Bounds on the spin states of ions of spin 1/2 and 3/2 joined by a ligand at 90°

The cluster has six orbitals and eight electrons, with model parameters in eV:
- ion A: orbital d₁ at ε = 2; U = 3
- ligand L: orbitals x and y at ε = −6; U = 3, J = 0.6
- ion B: orbitals d₁, d₂ and d₃ at ε = −2; U = 3, J = 0.5
Each atom has Σ εᵢnᵢ + U Σ nᵢ↑nᵢ↓, plus Kanamori's (U − 5J/2)nᵢnⱼ − 2J Sᵢ·Sⱼ + J(c†ᵢ↑c†ᵢ↓cⱼ↓cⱼ↑ + h.c.) for each pair of its orbitals. The hopping −t Σσ (c†ᵢσ cⱼσ + h.c.) has t = 1.06 for A(d₁)–L(x), A(d₁)–L(y) and B(d₁)–L(y); t = −1.06 for B(d₁)–L(x); t = −0.1 for A(d₁)–B(d₁).

E(S) is this finite model's lowest energy with total spin S, measured from −11.5 eV, the rounded minimum without hopping. Which spin is lowest, and how much of the Hilbert space does a proof need?

Bounds are rounded outwards (lower ones down, upper ones up, after a tiny safety margin that can shift even round values). Unless stated otherwise, differences and percentages come from the printed numbers.

Write n(s) for an atom with n electrons and spin s. The atomic multiplets used below are
- A: 0(0) at 0; 1(1/2) at 2; 2(0) at 7
- L: 2(1) at −10.8; 2(0) at −9.6 and −8.4; 3(1/2) at −12; 4(0) at −12
- B: 2(1) at −2.5; 3(3/2) at −1.5; 3(1/2) at 0; 4(1) at 3.5; 4(0) at 4.5

Sort the states of spin S into classes by the multiplet on each atom. If a state's parts have lengths xₖ, then ⟨H⟩ ≥ Σ fₖxₖ² − 2Σ τₖₗxₖxₗ, where fₖ is class k's atomic energy and τₖₗ, for l < k, is the norm of the hopping between two classes. So this comparison matrix's lowest eigenvalue bounds E(S) from below. H also conserves the parity of the electron count in each of {A(d₁), L(x), L(y), B(d₁)}, B(d₂) and B(d₃), so each parity sector can have its own matrix, and E(S) is at least the least of their bounds. Numerically a lowest state lies in (even, odd, odd) for S = 1 and 2. There the matrix has 12 classes for S = 1 and four classes for S = 2.

class | A L B | f | τ to earlier rows, S = 1 | τ to earlier rows, S = 2 | x² at the bound, S = 1 | true weight
1 | 1(1/2) 4(0) 3(3/2) | 0 | – | – | 0.585 | 0.864
2 | 1(1/2) 4(0) 3(1/2) | 1.5 | – | no such state | 0.099 | <10⁻⁵
3 | 0(0) 4(0) 4(1) | 3 | 0.115 to 1, 0.0817 to 2 | no such state | 0.046 | 0.002
4 | 2(0) 4(0) 2(1) | 4 | 0.115 to 1, 0.0817 to 2 | no such state | 0.018 | 0.0008
5 | 1(1/2) 3(1/2) 4(1) | 5 | 1.50 to 1, 1.50 to 2, 2.12 to 3 | 1.50 to 1 | 0.149 | 0.065
6 | 2(0) 3(1/2) 3(3/2) | 5 | 1.50 to 1, 1.73 to 4, 0.100 to 5 | 1.50 to 1, 0.100 to 5 | 0.068 | 0.065
7 | 1(1/2) 3(1/2) 4(0) | 6 | 1.50 to 2 | no such state | 0.005 | <10⁻⁵
8 | 2(0) 3(1/2) 3(1/2) | 6.5 | 1.50 to 2, 1.22 to 4, 0.100 to 5, 0.100 to 7 | no such state | 0.014 | 0.00007
9 | 2(0) 2(1) 4(1) | 11.2 | 1.50 to 5, 0.865 to 6, 1.22 to 8 | 1.50 to 5, 1.50 to 6 | 0.006 | 0.001
10 | 2(0) 2(1) 4(0) | 12.2 | 1.50 to 7, 1.50 to 8 | no such state | 0.0004 | <10⁻⁵
11 | 2(0) 2(0) 4(1) | 12.4 | 1.50 to 5, 1.22 to 6, 0.865 to 8 | no such state | 0.005 | 0.002
12 | 2(0) 2(0) 4(1) | 13.6 | 1.50 to 5, 1.22 to 6, 0.865 to 8 | no such state | 0.005 | 0.00001

With their entries unrounded, the matrices' lowest eigenvalues are at least −1.3216 and −0.8379. Next, keep all states below a cut in f. Alone they give an upper bound. Keeping their coupling to the rest, whose own block is replaced by floors from its comparison matrix, gives a lower bound. For S = 1 the cuts keep 1, 9, 29, 63 and 96 of 105 states. The last row is a verified diagonalization, and the others took 0.2 s in all.

method | E(1) | E(2)
classes by charge alone | ≥ −1.6002 | ≥ −0.8497
classes by multiplet | ≥ −1.6435 | ≥ −0.8497
classes by multiplet and parity | ≥ −1.3216 | ≥ −0.8379
cut at 1 eV | [−1.322, 0.001] | [−0.838, 0.001]
cut at 3 eV | [−1.322, 0.001] | [−0.838, 0.001]
cut at 6 eV | [−0.891, −0.785] | [−0.8248, −0.7780]
cut at 10 eV | [−0.8295, −0.7857] | [−0.8248, −0.7780]
cut at 16 eV | [−0.8295, −0.8294] | [−0.8248, −0.8247]
all states | [−0.82945, −0.82944] | [−0.82477, −0.82476]

For S = 1 the multiplet bound in the sector shown misses the last row's upper end by 0.49216 eV, or 59% of |E(1)|, which measures the gain from hopping. Making the true state's couplings between classes all negative accounts for <0.1% of the unrounded slack; that part is interference around loops of classes. Finer classes needn't help: for S = 1, splitting the charge classes by multiplet lowers the bound. The ground state is a triplet, as the same diagonalization puts the spins not shown at or above 0.321 eV, and the quintet is 4.67 to 4.69 meV higher. Given its upper bound, the rows down to the cut at 6 eV already exclude the other spin shown.

With every hopping scaled, the bound by multiplet and parity and a numerical eigenvector give these brackets.

factor | E(1) | E(2) | width/|E(1)|
0.25 | [−0.0596, −0.0563] | [−0.05612, −0.05583] | 5.9%
0.5 | [−0.262, −0.221] | [−0.2215, −0.2194] | 19%
1.5 | [−3.174, −1.714] | [−1.741, −1.707] | 85%
2 | [−5.365, −2.783] | [−2.832, −2.773] | 93%